The form factor and mean inverse radius of a donor with a central-cell attraction, for l = 0

One particle moves in the 3D continuum with H = −½∇² + V, where V = −1/r − exp(−r/2)/(2r). Its lowest state with angular momentum l = 0 is ψ, with energy E₀. Enclose the form factor F = ⟨sin(qr)/(qr)⟩ at q = 3/2 and the mean inverse radius ⟨1/r⟩, using trial functions that are exp(−κr) times a polynomial of n terms. Bounds are rounded outwards. Widths are taken from the printed bounds; other table entries, intermediate steps and diagnostics use unrounded values.

The bound τ is rounded up, except where it multiplies another number. The table's energies E are rounded up too.

The exponential is at most 1, so V ≥ −3/(2r), and the second l = 0 level is at least that Coulomb problem's, β = −9/32.

Take the radial trial function φ = (1 + r/50)g, with g = exp(−3r/2). Averages over the density g²r² are [rᵏ exp(−μr)] = (27/2)(k + 2)!/(3 + μ)^(k + 3). Hφ = hg, with h = 12/(25r) − 217/200 − 9r/400 + (−1/(2r) − 1/100) exp(−r/2). The squared norm is 1 + 1/25 + 1/1875 = 1951/1875, while [(1 + r/50)h] ≈ 18/25 − 5377/5000 − 221/5000 − 3/5000 − 27/49 − 108/8575 − 0.0001079550 ≈ −0.963923 and [h²] ≈ 0.893538. So E ≈ −0.92637, which before rounding leaves the variance σ² ≈ 0.00056194. By Temple and Eckart, φ's angle to ψ has tan θ ≤ τ = σ/(β − E) = 0.023705/0.64512 ≈ 0.03675.

Expanding ⟨ψ|A|φ⟩ about either state shows that their means differ by at most τ(Δ + Δ_ψ), where Δ and Δ_ψ are the standard deviations of A in φ and ψ. For A = sin(3r/2)/(3r/2), φ has ⟨A⟩ = 772192/1219375 ≈ 0.6333 and ⟨A²⟩ = 23105/46824, so Δ = 0.3040. The gap limits ψ's spread: Aψ's excited part has the energy ½⟨A′²⟩, so Δ_ψ² ≤ ⟨A′²⟩/(2(β − E)) ≤ 0.6603², as |A′| ≤ 3/4. So ⟨A⟩ ≤ 0.6333 + 0.03675×(0.3040 + 0.6603) ≈ 0.6688, and likewise ⟨A⟩ ≥ 0.597.

For A = 1/r, φ has ⟨A⟩ = 11553/7804 ≈ 1.5 and ⟨A²⟩ = 34203/7804, so Δ = 1.480. For l = 0, the kinetic energy T obeys T/2 − 3/(2r) ≥ −9/4, so T ≤ 2(H + 9/4), and Hardy's 1/r² ≤ 8T gives Δ_ψ² ≤ 21.18 − ⟨A⟩² ≤ 4.393², with the lower bound found next. So ⟨A⟩ ≤ 1.480 + 0.03675×(1.480 + 4.393) < 1.697. From below, A ≥ 0 is enough (Weinhold): ⟨A⟩ ≥ ⟨ψ|A|φ⟩²/1.480 ≥ (1.480 − 0.03675×1.480)²/(1.480(1 + τ²)) ≈ 1.371.

Each row takes the round κ with the least τ, in a range set by a numerical estimate of ⟨r⟩, with round coefficients up to n = 2 and Ritz vectors beyond, all evaluated in exact rationals. The times leave out the search:
n | κ | ms | E | σ | τ | F in φ | in ψ | ⟨1/r⟩ in φ | in ψ
1 | 3/2 | 0.4 | −0.926020 | 0.0242 | 0.0376 | 0.6400 | [0.603, 0.677] | 1.500 | [1.38, 1.73]
2 | 3/2 | 1 | −0.926374 | 0.0237 | 0.0368 | 0.6333 | [0.597, 0.669] | 1.480 | [1.37, 1.70]
3 | 8/5 | 1 | −0.926507 | 0.00281 | 0.00436 | 0.6274 | [0.6232, 0.6317] | 1.471 | [1.458, 1.497]
4 | 8/5 | 3 | −0.926508 | 0.000952 | 0.00148 | 0.6274 | [0.6260, 0.6289] | 1.471 | [1.466, 1.480]
6 | 8/5 | 5 | −0.926508 | 2.49×10⁻⁵ | 3.87×10⁻⁵ | 0.627450 | [0.627413, 0.627488] | 1.47124 | [1.47112, 1.47147]
8 | 5/3 | 8 | −0.926508 | 8.64×10⁻⁷ | 1.34×10⁻⁶ | 0.6274505 | [0.6274491, 0.6274518] | 1.471236 | [1.471232, 1.471245]

The last intervals are 0.00043% and 0.00088% of their middles wide. Finite differences (uncertified) give F = 0.6275 and ⟨1/r⟩ = 1.471, and the rest of the spectrum from −0.17, so β keeps 85% of the gap. The worked φ's true tan θ is 0.012, against 0.037. For F, the true Δ_ψ is 0.309, against the last row's bound of 0.661.